Smearing bounds for a quantum plasma of three species

Point charges Z fill space on a rigid background of charge density −3/(4πr_s³), with Coulomb forces, in Hartree units. We bound the ground-state energy per particle, ε, at r_s = 0.06, 0.3, 3 and 4.

Species | Fixed share | Z | Mass | Statistics
A | 0.4 | 1 | 1 | Fermi, two flavours
B | 0.2 | 4 | 3 | Fermi, two flavours
C | 0.4 | 5 | 4 | Fermi, four flavours

Bounds are rounded outwards (lower ones down, upper ones up) unless marked ≈ or "about", and each species' trial energy is rounded up. Gaps come from the printed numbers.

Following Lieb and Narnhofer, smear each charge over a radius R, with a share Q(y) of it within yR. By Newton's theorem that lowers the repulsion, and with the self-energies Z²α/R added the electrostatic energy is positive. Here α = (1 + ∫₀¹Q²/y² dy)/2. The background costs ZβR²/(2r_s³) more, with β = ∫₀¹y² dQ. The best R = r_s∛(Zα/β) bounds the potential energy by −cZ^(5/3)/r_s, where c = (3/2)∛(α²β).

(a) The density ∝ y(1 − y²)² has Q = 6y⁴ − 8y⁶ + 3y⁸, so Q²/y² = 36y⁶ − 96y⁸ + 100y¹⁰ − 48y¹² + 9y¹⁴. Then 2α = 1 + 36/7 − 32/3 + 100/11 − 48/13 + 3/5 = 22144/15015, and β = 4 − 6 + 12/5 = 2/5. So ∛(α/β) = 1.226 and c ≤ 0.9021.

(b) The density ∝ y(1 + 3y)(1 − y²) has Q = (105/107)y⁴ + (252/107)y⁵ − (70/107)y⁶ − (180/107)y⁷, so Q²/y² = (11025/11449)y⁶ + (52920/11449)y⁷ + (48804/11449)y⁸ − (73080/11449)y⁹ − (85820/11449)y¹⁰ + (25200/11449)y¹¹ + (32400/11449)y¹². Then 2α = 1 + 1575/11449 + 6615/11449 + 16268/34347 − 7308/11449 − 85820/125939 + 2100/11449 + 32400/148837 = 6239443/4911621, and β = 70/107 + 180/107 − 105/214 − 140/107 = 115/214. So ∛(α/β) = 1.057 and c ≤ 0.9012.

(c) The density ∝ y²(1 + 4y) has Q = (3/13)y⁵ + (10/13)y⁶, so Q²/y² = (9/169)y⁸ + (60/169)y⁹ + (100/169)y¹⁰. Then 2α = 1 + 1/169 + 6/169 + 100/1859 = 2036/1859, and β = 15/91 + 15/26 = 135/182. So ∛(α/β) = 0.9038 and c ≤ 0.9089.

The uniform ball has α = β = 3/5 and c = 9/10, the best of these. Here ⟨Z^(5/3)⟩ = 0.4 + 0.2 × 10.079 + 0.4 × 14.620 = 8.2638, which one radius for all would raise to ∛(⟨Z²⟩²⟨Z⟩) = ∛(13.6² × 3.2) = 8.3961. Ideal Fermi seas bound the kinetic energy by (0.4 × 0.27624 + 0.2 × 0.058006 + 0.4 × 0.043505)/r_s² ≈ 0.13950/r_s². From above, fermions take the best of a Fermi sea, a polarized one and a polarized determinant of Gaussians on a bcc lattice. The species are either mixed but independent, or apart in neutral domains, and the table has each one's energy per particle.

r_s | 0.06 | 0.3 | 3 | 4
ε ≥, uniform balls of one radius | −87.2 | −23.64 | −2.504 | −1.881
ε ≥, (a) | −85.5 | −23.30 | −2.470 | −1.855
ε ≥, (b) | −85.4 | −23.28 | −2.467 | −1.854
ε ≥, (c) | −86.5 | −23.49 | −2.489 | −1.870
ε ≥, uniform balls with R ∝ ∛Z | −85.3 | −23.25 | −2.464 | −1.851
A mixed | 73.0 (sea) | 2.31 (sea) | −0.047 (polarized) | −0.045 (crystal)
B mixed | −35.5 (crystal) | −13.68 (crystal) | −1.729 (crystal) | −1.313 (crystal)
C mixed | −97.0 (crystal) | −29.25 (crystal) | −3.477 (crystal) | −2.633 (crystal)
ε ≤, mixed | −16.7 | −13.51 | −1.755 | −1.333
A apart | 299.3 (sea) | 10.76 (sea) | −0.029 (sea) | −0.045 (sea)
B apart | −36.3 (sea) | −19.59 (crystal) | −2.676 (crystal) | −2.040 (crystal)
C apart | −105.1 (crystal) | −33.42 (crystal) | −4.043 (crystal) | −3.064 (crystal)
ε ≤, apart | 70.5 | −12.98 | −2.164 | −1.651
best gap/(0.9⟨Z^(5/3)⟩/r_s) | 55% | 39% | 12% | 11%

With each species in its own neutral domain, the kinetic bound becomes about 0.49502/r_s², so ε ≥ 13.5 at r_s = 0.06. That exceeds the upper bound, so there they don't separate in that way.